Sharing out the kinetic energy in H₇⁶⁺ as a piece of the body-centred cubic lattice

Nuclei 1–7, each of charge 1, are fixed at (0,2,2), (1,1,1), (1,1,3), (2,0,2), (2,2,0), (2,2,2) and (2,2,4), in units of 1.2/√3. An electron in ℝ³, at distances r₁, …, r₇ from them, has H = −½Δ − 1/r₁ − … − 1/r₇ in atomic units. How well do fragments of fewer than 7 nuclei bound its ground energy E from below?

Bounds are rounded outwards (lower ones down, upper ones up). Gaps, and the percentages of them closed, come from the printed bounds.

The point group C₂v makes the sites within {1,4}, {2,3} and {5,7} equivalent. The distances are
site | to 1 | to 2 | to 3 | to 4 | to 5 | to 6 | to 7
1 | 0 | 1.2 | 1.2 | 1.96 | 1.96 | 1.39 | 1.96
2 | 1.2 | 0 | 1.39 | 1.2 | 1.2 | 1.2 | 2.30
5 | 1.96 | 1.2 | 2.30 | 1.96 | 0 | 1.39 | 2.77
6 | 1.39 | 1.2 | 1.2 | 1.39 | 1.39 | 0 | 1.39

If H is an average of Hamiltonians with charges on fewer sites, E is at least the average of their ground energies, since H's ground state is a trial state for each of these fragments. If each fragment's weight is shared among its images under C₂v, it's enough to match the total charges 2 on {1,4}, 2 on {2,3}, 2 on {5,7} and 1 on {6}. Single atoms do best with charge 7 each and the weights 2/7, 2/7, 2/7 and 1/7, which gives E ≥ −24.5. For more sites, a search with linear programs picks weights, and charges in steps of 0.5. Beyond pairs it skips some sets of sites, favouring the most spread out. Pairs are certified in spheroidal coordinates, larger fragments by Birman–Schwinger.

With nearest-neighbour pairs:
−½Δ − 5/r₁ − 2/r₂ (sites 1.2 apart) ≥ −14.18, weight 2/5
−½Δ − 2/r₂ − 5/r₅ (sites 1.2 apart) ≥ −14.18, weight 2/5
−½Δ − 2/r₂ − 5/r₆ (sites 1.2 apart) ≥ −14.18, weight 1/5
The charges add up: (2/5)(5) = 2 on {1,4}; (2/5)(2) + (2/5)(2) + (1/5)(2) = 2 on {2,3}; (2/5)(5) = 2 on {5,7}; (1/5)(5) = 1 on {6}. So E ≥ −(2/5)(14.18) − (2/5)(14.18) − (1/5)(14.18) ≥ −14.18.

With all pairs:
−½Δ − 3.5/r₁ − 3.5/r₄ (sites 1.96 apart) ≥ −7.99, weight 1/7
−½Δ − 3.5/r₁ − 3.5/r₆ (sites 1.39 apart) ≥ −8.99, weight 2/7
−½Δ − 3.5/r₂ − 3.5/r₇ (sites 2.30 apart) ≥ −7.68, weight 4/7
The charges add up: (1/7)(7) + (2/7)(3.5) = 2 on {1,4}; (4/7)(3.5) = 2 on {2,3}; (4/7)(3.5) = 2 on {5,7}; (2/7)(3.5) = 1 on {6}. So E ≥ −(1/7)(7.99) − (2/7)(8.99) − (4/7)(7.68) ≥ −8.10.

With triples:
−½Δ − 2.5/r₁ − 2.5/r₄ − 2.5/r₅ (sites 1.96, 1.96, 1.96 apart) ≥ −6.05, weight 4/15
−½Δ − 2.5/r₁ − 2.5/r₅ − 2.5/r₇ (sites 1.96, 1.96, 2.77 apart) ≥ −5.82, weight 4/15
−½Δ − 2/r₂ − 2/r₃ − 2/r₆ (sites 1.39, 1.2, 1.2 apart) ≥ −5.95, weight 1/3
−½Δ − 2.5/r₂ − 2.5/r₃ − 2.5/r₆ ≥ −8.05, weight 2/15
The charges add up: (4/15)(5) + (4/15)(2.5) = 2 on {1,4}; (1/3)(4) + (2/15)(5) = 2 on {2,3}; (4/15)(2.5) + (4/15)(5) = 2 on {5,7}; (1/3)(2) + (2/15)(2.5) = 1 on {6}. So E ≥ −(4/15)(6.05) − (4/15)(5.82) − (1/3)(5.95) − (2/15)(8.05) ≥ −6.23.

With quadruples:
−½Δ − 1.5/r₁ − 1.5/r₂ − 1.5/r₄ − 2/r₇ (sites 1.2, 1.96, 1.96, 1.2, 2.30, 1.96 apart) ≥ −4.84, weight 2/21
−½Δ − 2/r₁ − 2/r₂ − 2/r₄ − 2.5/r₇ ≥ −6.90, weight 2/21
−½Δ − 2/r₁ − 2/r₄ − 1.5/r₅ − 1.5/r₆ (sites 1.96, 1.96, 1.39, 1.96, 1.39, 1.39 apart) ≥ −5.55, weight 4/21
−½Δ − 2/r₁ − 2/r₄ − 2/r₅ − 2/r₇ (sites 1.96, 1.96, 1.96, 1.96, 1.96, 2.77 apart) ≥ −5.53, weight 1/7
−½Δ − 1.5/r₂ − 2/r₃ − 1.5/r₅ − 1.5/r₆ (sites 1.39, 1.2, 1.2, 2.30, 1.2, 1.39 apart) ≥ −5.68, weight 10/21
The charges add up: (2/21)(3) + (2/21)(4) + (4/21)(4) + (1/7)(4) = 2 on {1,4}; (2/21)(1.5) + (2/21)(2) + (10/21)(3.5) = 2 on {2,3}; (2/21)(2) + (2/21)(2.5) + (4/21)(1.5) + (1/7)(4) + (10/21)(1.5) = 2 on {5,7}; (4/21)(1.5) + (10/21)(1.5) = 1 on {6}. So E ≥ −(2/21)(4.84) − (2/21)(6.90) − (4/21)(5.55) − (1/7)(5.53) − (10/21)(5.68) ≥ −5.67.

All 7 nuclei together, with 12 Sturmian shells each, give −5.3120 ≤ E ≤ −5.3084 in 1.7 s. Gaps are measured from −5.3084.
fragments | site sets tried | lower | gap/(−E) | previous gap closed | added time
atoms | 4 | −24.5 | 362% | – | –
nearest-neighbour pairs | 3 | −14.18 | 167% | 54% | 0.2 s
all pairs | 10 | −8.10 | 53% | 69% | 0.2 s
triples | 11 | −6.23 | 17% | 67% | 16 s
quadruples | 9 | −5.67 | 6.8% | 61% | 28 s

By weight, the chosen pairs are 1.99 apart, against 1.61 over all 21 pairs. Searching again without one pair and its equivalents takes −8.10 to −8.40 for {2,7}, −8.33 for {1,4} and −8.23 for {1,6}. The pair bound lets each fragment choose its own state, with these uncertified moments:
state | ⟨−½Δ⟩ | ⟨1/r⟩ at 1,4 | ⟨1/r⟩ at 2,3 | ⟨1/r⟩ at 5,7 | ⟨1/r⟩ at 6
{1,4}, charges 3.5, 3.5 | 5.80 | 1.97 | – | – | –
{1,6}, charges 3.5, 3.5 | 5.39 | 2.05 | – | – | 2.05
{2,7}, charges 3.5, 3.5 | 5.97 | – | 1.95 | 1.95 | –
all 7 | 1.3 | 0.908 | 1.12 | 0.667 | 1.19
On average they pay 5.78 of kinetic energy for 13.9 of attraction, where the real state pays 1.3 for 6.6.

The nuclei repel by at least 14.05, so the −14.18 from nearest-neighbour pairs, unlike the atoms' bound, puts this geometry above −0.5, the energy of hydrogen and 6 distant bare nuclei.